Delsarte–Yudin bounds for 96 particles on the sphere S⁹ with the exponential repulsion exp(−1.5r)

N = 96 classical particles lie on the unit sphere in ℝ¹⁰, and r is the chord between two. The energy E sums exp(−1.5r) over all 4560 pairs, and E₀ is its minimum.

Bounds are rounded outwards (lower ones down, upper ones up). Gaps come from the printed bounds, and shares of the gap are rounded so that they add up.

Write exp(−1.5r) as f(t), with t = x·y = 1 − r²/2. The zonal polynomials of S⁹ are P₁ = t, P₂ = (10t² − 1)/9, P₃ = (4t³ − t)/3, P₄ = (56t⁴ − 24t² + 1)/33, P₅ = (224t⁵ − 140t³ + 15t)/99, … By the addition theorem, each structure factor S_k = 1 + (1/48) Σ_pairs P_k(t) is a sum of squares. For h = Σ c_k P_k,
E = 4608 c₀ − 48 h(1) + Σ_pairs (f − h) + 48 Σ_(k≥1) c_k S_k,
so E₀ ≥ 4608 c₀ − 48 h(1) if h ≤ f and c₁, c₂, … ≥ 0.

Where should h touch f? The uniform moments are ⟨t^j⟩ = 0, 1/10, 0, 1/40, 0, … If S₁ to S_m vanished, a particle's 95 partners would have Σ t^j = 96⟨t^j⟩ − 1 = −1, 43/5, −1, 7/5, −1, … up to j = m. Rule m, the Gauss or Radau quadrature for these sums, puts w partners at each root t of a polynomial. As f's derivatives are nonnegative, its Hermite interpolant there is an h ≤ f. Each has c_k ≥ 0, and proves E₀ ≥ 48 Σ w f. The last column is the rule's own 1 + Σ w P_(m+1)(t), which no real configuration can make negative. All entries are calculated from the unrounded t and w.
m | polynomial | t (w) | f(t) | lower bound | S_(m+1)
1 | 95t + 1 | −0.011 (95) | 0.1185 | 540.5 | −9.5
2 | (t + 1)(235t − 19) | −1 (8.03), 0.081 (86.97) | 0.04979, 0.1308 | 565.3 | −9.3
3 | 425t² + 45t − 38 | −0.357 (40.87), 0.251 (54.13) | 0.08452, 0.1594 | 580.02 | −0.89
4 | (t + 1)(228t² + 7t − 19) | −1 (0.74), −0.304 (45.08), 0.274 (49.18) | 0.04979, 0.08867, 0.1640 | 580.817 | 0.50
At m = 5, 124t³ + 180t² − t − 15 has a root outside (−1, 1). Rule 4 has S₆ = 2.9, S₇ = 0.12, S₈ = 1.1, S₉ = 0.33, S₁₀ = 2.0, and nothing negative up to k = 18, so by duality those degrees add nothing.

For an explicit h of degree 4, round the nodes to −1, −0.3, −0.3, 0.3, 0.3 (doubled where h is tangent). Calculated unrounded and shown to 6 decimals, f's divided differences are
order 0: 0.049787, 0.089039, 0.089039, 0.169513, 0.169513
order 1: 0.056075, 0.08283, 0.134123, 0.214897
order 2: 0.038222, 0.085489, 0.134623
order 3: 0.03636, 0.08189
order 4: 0.035023
h = 0.049787 + 0.056075(t + 1) + 0.038222(t + 1)(t + 0.3) + 0.03636(t + 1)(t + 0.3)² + 0.035023(t + 1)(t + 0.3)²(t − 0.3)
= 0.119655 + 0.126753t + 0.103752t² + 0.08189t³ + 0.035023t⁴
= 0.130906 + 0.147226 P₁ + 0.106886 P₂ + 0.061418 P₃ + 0.020639 P₄.
Here f − h = (t + 1)(t + 0.3)²(t − 0.3)² f⁽⁵⁾(ξ)/120 ≥ 0, h(1) = 0.4671 and E₀ ≥ 580.79.

The best of 323 numerical descents has, numerically, 34 kinds of site, with t from −1 to 0.505. Its verified energy gives 580.817 ≤ E₀ ≤ 581.213. Random positions average 600.25, so the correlation energy (the amount that the upper bound saves) is 19.04. Relative to the correlation energy, the gap is 214% at degree 1, 84% at 2, 6.3% at 3 and 2.1% at 4.

Of the remaining gap of 0.396, Σ (f − h) supplies 86.8% (all shares are uncertified, and from unrounded values). Here the trial's pairs are assigned to the relaxed optimum's nearest shell in t:
r | partners, relaxed | partners, trial | share of gap
1.205 | 49.2 | 49.38 | 48.5%
1.615 | 45.1 | 43.38 | 21.0%
2.000 | 0.74 | 2.25 | 17.3%
The S_k supply 13.2%. Forbidding P_k at degree 4 adds the last column to the relative gap. A 0 means zero within the solvers' tolerance.
k | c_k | relaxed S_k | trial S_k | share of gap | loss
1 | 0.147 | 0 | 2.1×10⁻¹¹ | under 0.1% | 1200%
2 | 0.106 | 0 | 0.0014 | 1.8% | 211%
3 | 0.0596 | 0 | 0.0012 | 0.8% | 81%
4 | 0.0195 | 0 | 0.045 | 10.6% | 4.1%

No slack term can exceed the gap, so a ground state has every r ≥ 0.09 (by interval bounds on the last f − h; the trial's least is 0.995) and S₁ ≤ 0.396/(48c₁) ≤ 0.057, or |Σx| ≤ 2.4.